3-state Potts model on the bcc lattice, with J₁, J₂, J₃, J₅ and J₆

The infinite bcc lattice consists of the integer points (x, y, z) with all three coordinates even or all odd, with metric R² = x² + y² + z². Each site has one of 3 colours s, and H = Σ J δ(sᵢ, sⱼ), counting each pair once, with couplings labelled by symmetry class.

class | R² | example | pairs per site
1 | 3 | (0,0,0) to (1,1,1) | 4
2 | 4 | (0,0,0) to (2,0,0) | 3
3 | 8 | (0,0,0) to (2,2,0) | 6
5 | 12 | (0,0,0) to (2,2,2) | 4
6 | 16 | (0,0,0) to (4,0,0) | 3

Bound the ground-state energy per site, E₀, for (J₁, J₂, J₃, J₅, J₆) = (8, 1, −2, 2, 1), (6, 1, 3, −5, 2) and (10, 9, 3, 6, 1).

With spatial averages P = ⟨δ(sᵢ, sⱼ)⟩, the energy per site is E = 4J₁P₁ + 3J₂P₂ + 6J₃P₃ + 4J₅P₅ + 3J₆P₆. An inequality that holds in every state of a small cluster can be averaged over all the cluster's symmetry images. That makes it a linear constraint on these moments in any configuration, periodic or not. Below, a, b, c, … are the values on a cluster's sites, in order, and brackets give the classes of their pairs. Each step adds a constraint that the last optimum violates, and minimizes E again. The steps were picked from a wider search, with the final certificate known.

For (8, 1, −2, 2, 1), E = 32P₁ + 3P₂ − 12P₃ + 8P₅ + 3P₆. Term by term, E ≥ −12 at the moments (P₁, P₂, P₃, P₅, P₆) = (0, 0, 1, 0, 0).
On the right triangle a (−2,0,0), b (2,0,0), c (0,2,0) [ac, bc in class 3; ab in 6], weights 1, 1, −1 give ⟨Σ N²⟩ = 3 − 4P₃ + 2P₆ ≥ 1, or L₁ = 1 − 2P₃ + P₆ ≥ 0. Here N is the total weight of the sites of one colour, and 3 integers with a given sum have the least Σ N² when as equal as possible. It was −1 at the last optimum; now linear programming gives E ≥ −9 at (0, 0, 1, 0, 1).
On the tetrahedron a (0,0,0), b (2,0,0), c (1,−1,1), d (1,1,1) [ac, ad, bc, bd in 1; ab, cd in 2], unit weights give ⟨Σ N²⟩ = 4 + 8P₁ + 4P₂ ≥ 4+1+1, or L₂ = −1 + 4P₁ + 2P₂ ≥ 0. It was −1; now E ≥ −15/2 at (0, 1/2, 1, 0, 1).
On (0,0,0), (2,2,0), (0,0,2) [ac in 2; ab in 3; bc in 5], weights −1, 1, 1 give ⟨Σ N²⟩ = 3 − 2P₂ − 2P₃ + 2P₅ ≥ 1, or L₃ = 1 − P₂ − P₃ + P₅ ≥ 0. It was −1/2; now E ≥ −9/2 at (0, 1/2, 1/2, 0, 0).
On the tetrahedron a (−2,0,0), b (2,0,0), c (0,2,0), d (0,2,2) [cd in 2; ac, bc in 3; ad, bd in 5; ab in 6], weights 1, 1, −1, 1 give ⟨Σ N²⟩ = 4 − 2P₂ − 4P₃ + 4P₅ + 2P₆ ≥ 1+1, or L₄ = 1 − P₂ − 2P₃ + 2P₅ + P₆ ≥ 0. It was −1/2; now E ≥ −4 at (0, 1/2, 3/4, 1/4, 1/2).
On a (−2,0,0), b (0,0,0), c (2,0,0), d (0,2,0), e (0,2,2) [ab, bc, bd, de in 2; ad, be, cd in 3; ae, ce in 5; ac in 6], weights 1, −1, 1, −1, 1 give ⟨Σ N²⟩ = 5 − 4P₂ − 6P₃ + 4P₅ + 2P₆ ≥ 1, or L₅ = 2 − 2P₂ − 3P₃ + 2P₅ + P₆ ≥ 0. It was −1/4; now E ≥ −7/2 at (0, 1/2, 1, 1/2, 1).
The certificate is E + 7/2 = L₁ + (11/2)L₂ + 4L₃ + 2L₅ + 10P₁, in which no term is negative. From above, a search of periodic cells suggests colour 1 where x + y + z ≡ 0 mod 4; colour 2 for 2; otherwise colour 3 (4-site cell). Per cell 0 of 16, 6 of 12, 24 of 24, 8 of 16 and 12 of 12 pairs are alike, which matches the optimum, so E₀ = −7/2.
Relative to the ordering energy (a uniformly random configuration’s energy minus this one’s), 34/3 + 7/2 = 89/6, the gap went 57%, 37%, 27%, 6.7%, 3.4%, 0, and dropping one constraint reopens it to 37% (L₂) or 3.4% (L₅). Dropping just L₁ or L₃ costs nothing. For general couplings the multipliers are −6J₃ − 4J₅ − 3J₆ on L₁, (3J₂ + 4J₅)/2 on L₂, −12J₃ − 4J₅ − 12J₆ on L₃, 6J₃ + 4J₅ + 6J₆ on L₅ and 4J₁ − 6J₂ − 8J₅ on P₁. Varying J₆ alone, the proof holds for 2/3 ≤ J₆ ≤ 4/3.

For (6, 1, 3, −5, 2), E = 24P₁ + 3P₂ + 18P₃ − 20P₅ + 6P₆. With L₁ to L₅, E ≥ −37/2 at (0, 1/2, 0, 1, 0).
On (−2,0,0), (2,0,0), (0,2,2) [ac, bc in 5; ab in 6], weights 1, 1, −1 give ⟨Σ N²⟩ = 3 − 4P₅ + 2P₆ ≥ 1, or L₆ = 1 − 2P₅ + P₆ ≥ 0. It was −1; now E ≥ −25/2 at (0, 1/2, 0, 1, 1).
On the tetrahedron a (2,0,0), b (0,2,0), c (1,1,1), d (0,0,2) [ac, bc, cd in 1; ab, ad, bd in 3], unit weights give ⟨Σ N²⟩ = 4 + 6P₁ + 6P₃ ≥ 4+1+1, or L₇ = −1 + 3P₁ + 3P₃ ≥ 0. It was −1; now E ≥ −13/2 at (0, 1/2, 1/3, 1, 1).
On the sites of L₃, weights 1, 1, −1 give ⟨Σ N²⟩ = 3 − 2P₂ + 2P₃ − 2P₅ ≥ 1, or L₈ = 1 − P₂ + P₃ − P₅ ≥ 0. It was −1/6, but (1/6, 1/6, 1/6, 1, 1) still reaches −13/2.
On a (1,1,−1), b (0,0,0), c (2,0,0), d (0,2,0), e (1,−1,1), f (−1,1,1), g (1,1,1), k (0,0,2), l (2,2,2) [ab, ac, ad, be, bf, bg, ce, cg, df, dg, ek, fk, gk, gl in 1; ag, bc, bd, bk, eg, fg in 2; ae, af, cd, ck, cl, dk, dl, ef, kl in 3; ak, al, cf, de, el, fl in a further class 4, with R² = 11; bl in 5], weights 1, 2, 1, 1, 1, 1, 1, 1, −1 give ⟨Σ N²⟩ = 12 + 32P₁ + 18P₂ + 6P₃ − 4P₅ ≥ 9+9+4, or L₉ = −5 + 16P₁ + 9P₂ + 3P₃ − 2P₅ ≥ 0. It was −7/3; now E ≥ −13/3 at (1/3, 5/33, 0, 28/33, 23/33).
On the regular tetrahedron a (0,0,0), b (2,2,0), c (2,0,2), d (0,2,2) [all pairs in class 3], unit weights give ⟨Σ N²⟩ = 4 + 12P₃ ≥ 4+1+1, or L₁₀ = −1 + 6P₃ ≥ 0. It was −1; now E ≥ −25/6 at (1/6, 25/66, 1/6, 26/33, 19/33).
On a (−2,0,0), b (0,0,0), c (2,0,0), d (0,−2,2), e (0,2,2) [ab, bc in 2; bd, be in 3; ad, ae, cd, ce in 5; ac, de in 6], weights −1, 1, −1, 1, 1 give ⟨Σ N²⟩ = 5 − 4P₂ + 4P₃ − 8P₅ + 4P₆ ≥ 1, or L₁₁ = 1 − P₂ + P₃ − 2P₅ + P₆ ≥ 0. It was −7/33; now E ≥ −3 at (5/16, 1/6, 1/6, 1, 1).
The certificate is E + 3 = (1/2)L₆ + 5L₈ + (3/2)L₉ + (1/2)L₁₀ + (11/2)L₁₁. Take colour 1 at (0,0,0), (3,1,1); colour 2 at (1,3,1), (0,0,2), (1,1,3); otherwise colour 3, with periods (2,2,2), (2,−2,2), (−2,2,2) (8-site cell). Per cell 10 of 32, 4 of 24, 8 of 48, 32 of 32 and 24 of 24 pairs are alike, which matches the optimum, so E₀ = −3.
Relative to the ordering energy, 31/3 + 3 = 40/3, the gap went 116%, 71%, 26%, 26%, 10%, 8.8%, 0, and dropping one constraint reopens it to 3.5% (L₈), 26% (L₉), 3.8% (L₁₀) or 8.8% (L₁₁). Dropping just L₆ costs nothing. For general couplings the multipliers are (12J₂ − 11J₁ − 16J₅ − 12J₆)/4 on L₆, (−J₁ − 8J₅ − 12J₆)/2 on L₈, J₁/4 on L₉, (J₂ + 2J₃ − J₁)/2 on L₁₀ and (11J₁ − 12J₂ + 16J₅ + 24J₆)/4 on L₁₁. Varying J₅ alone, the proof holds for −51/8 ≤ J₅ ≤ −39/8.

For (10, 9, 3, 6, 1), E = 40P₁ + 27P₂ + 18P₃ + 24P₅ + 3P₆. With L₁ to L₁₁, E ≥ 57/4 at (9/32, 0, 1/6, 0, 0).
On the rectangle a (0,0,0), b (2,2,0), c (0,0,2), d (2,2,2) [ac, bd in 2; ab, cd in 3; ad, bc in 5], unit weights give ⟨Σ N²⟩ = 4 + 4P₂ + 4P₃ + 4P₅ ≥ 4+1+1, or L₁₂ = −1 + 2P₂ + 2P₃ + 2P₅ ≥ 0. It was −2/3; now E ≥ 707/44 at (5/44, 37/132, 29/132, 0, 0).
On a (0,0,0), b (2,2,0), c (1,1,1), d (0,0,2) [ac, bc, cd in 1; ad in 2; ab in 3; bd in 5], unit weights give ⟨Σ N²⟩ = 4 + 6P₁ + 2P₂ + 2P₃ + 2P₅ ≥ 4+1+1, or L₁₃ = −1 + 3P₁ + P₂ + P₃ + P₅ ≥ 0. It was −7/44; now E ≥ 103/6 at (1/6, 1/6, 1/3, 0, 0).
On the tetrahedron a (−2,0,0), b (2,0,0), c (0,−2,2), d (0,2,2) [ac, ad, bc, bd in 5; ab, cd in 6], unit weights give ⟨Σ N²⟩ = 4 + 8P₅ + 4P₆ ≥ 4+1+1, or L₁₄ = −1 + 4P₅ + 2P₆ ≥ 0. It was −1; now E ≥ 56/3 at (1/6, 1/6, 3/10, 1/30, 13/30).
On a (0,0,0), b (2,0,0), c (0,2,0), d (2,2,0), e (1,1,1), f (0,0,2), g (2,0,2), k (0,2,2), l (2,2,2) [ae, be, ce, de, ef, eg, ek, el in 1; ab, ac, af, bd, bg, cd, ck, dl, fg, fk, gl, kl in 2; ad, ag, ak, bc, bf, bl, cf, cl, dg, dk, fl, gk in 3; al, bk, cg, df in 5], weights 1, 1, 1, 1, 2, 1, 1, 1, 1 give ⟨Σ N²⟩ = 12 + 32P₁ + 24P₂ + 24P₃ + 8P₅ ≥ 16+9+9, or L₁₅ = −11 + 16P₁ + 12P₂ + 12P₃ + 4P₅ ≥ 0. It was −13/5; now E ≥ 22 at (1/4, 0, 7/12, 0, 1/2).
On a (0,0,0), b (2,0,0), c (0,2,0), d (2,2,0), e (−1,1,1), f (1,1,1), g (0,0,2), k (2,0,2), l (0,2,2), m (2,2,2), with [ab] for δ(a, b), add these lines, whose means follow the arrows:
  2([af] + [bf] + [cf] + [df] + [fg] + [fk] + [fl] + [fm]) + [ae] + [ce] + [eg] + [el] → 20P₁
  2([ab] + [bd] + [bk] + [cd] + [dm] + [ef] + [gk] + [km] + [lm]) + [ac] + [ag] + [cl] + [gl] → 22P₂
  2([bm] + [dk]) + [ad] + [ak] + [al] + [bc] + [bg] + [cg] + [cm] + [dl] + [gm] + [kl] → 14P₃
  2([am] + [bl] + [ck] + [dg]) → 8P₅
Over 3¹⁰ states the least sum is 14, so L₁₆ = −7 + 10P₁ + 11P₂ + 7P₃ + 4P₅ ≥ 0. It was −5/12; now E ≥ 973/44 at (17/88, 5/44, 6/11, 0, 1/2).
On a (2,0,0), b (0,2,0), c (−1,−1,1), d (1,1,1), e (2,0,2), f (0,2,2) [ad, bd, de, df in 1; ae, bf in 2; ab, cd, ef in 3; ac, bc, ce, cf in 4; af, be in 5], weights 1, 1, −1, 1, 1, 1 give ⟨Σ N²⟩ = 6 + 8P₁ + 4P₂ + 2P₃ + 4P₅ − 8P₄ ≥ 4+1+1, or 4P₁ + 2P₂ + P₃ + 2P₅ − 4P₄ ≥ 0. On a (1,1,−1), b (0,0,0), c (2,0,0), d (2,2,0), e (1,−1,1), f (1,1,1), g (0,0,2) [ab, ac, ad, be, bf, ce, cf, df, eg, fg in 1; af, bc, bg, cd, ef in 2; ae, bd, cg in 3; ag, de in 4; dg in 5], unit weights give ⟨Σ N²⟩ = 7 + 20P₁ + 10P₂ + 6P₃ + 2P₅ + 4P₄ ≥ 9+4+4, or −5 + 10P₁ + 5P₂ + 3P₃ + P₅ + 2P₄ ≥ 0. Adding these two with weights 1 and 2 cancels P₄ and leaves L₁₇ = −10 + 24P₁ + 12P₂ + 7P₃ + 4P₅ ≥ 0. It was −2/11; now E ≥ 7405/332 at (137/664, 37/332, 44/83, 0, 1/2).
The certificate is E − 7405/332 = (3/2)L₁₄ + (113/332)L₁₅ + (78/83)L₁₆ + (87/83)L₁₇ + (721/83)P₅. Take colour 1 where 3x + 3y + 2z ≡ 0, 2 mod 12; colour 2 for 4, 6; otherwise colour 3 (6-site cell). Per cell 6 of 24, 0 of 18, 24 of 36, 0 of 24 and 12 of 18 pairs are alike, and the moments are (1/4, 0, 2/3, 0, 2/3), so 7405/332 ≤ E₀ ≤ 24. The gap, (3/2)·(1/3) + (113/332)·1 + (78/83)·(1/6) + (87/83)·(2/3) = 563/332, comes from L₁₄ = 1/3, L₁₅ = 1, L₁₆ = 1/6 and L₁₇ = 2/3. The search did not close it.
Relative to the ordering energy, 112/3 − 24 = 40/3, the gap went 73%, 59%, 51%, 40%, 15%, 14%, 13%, and dropping one constraint widens it to 20% (L₁₄), 17% (L₁₅), 15% (L₁₆) or 14% (L₁₇). The simpler choice of colour 1 where x + y + z ≡ 0 mod 3; colour 2 for 2; otherwise colour 3 (3-site cell) has moments (1/4, 0, 1/2, 1/4, 0), so the certificate's nonzero terms are L₁₇ = 1/2 and P₅ = 1/4, and it lies (87/83)·(1/2) + (721/83)·(1/4) = 895/332 above the lower bound.

The searches whose results were kept took 0.8 s.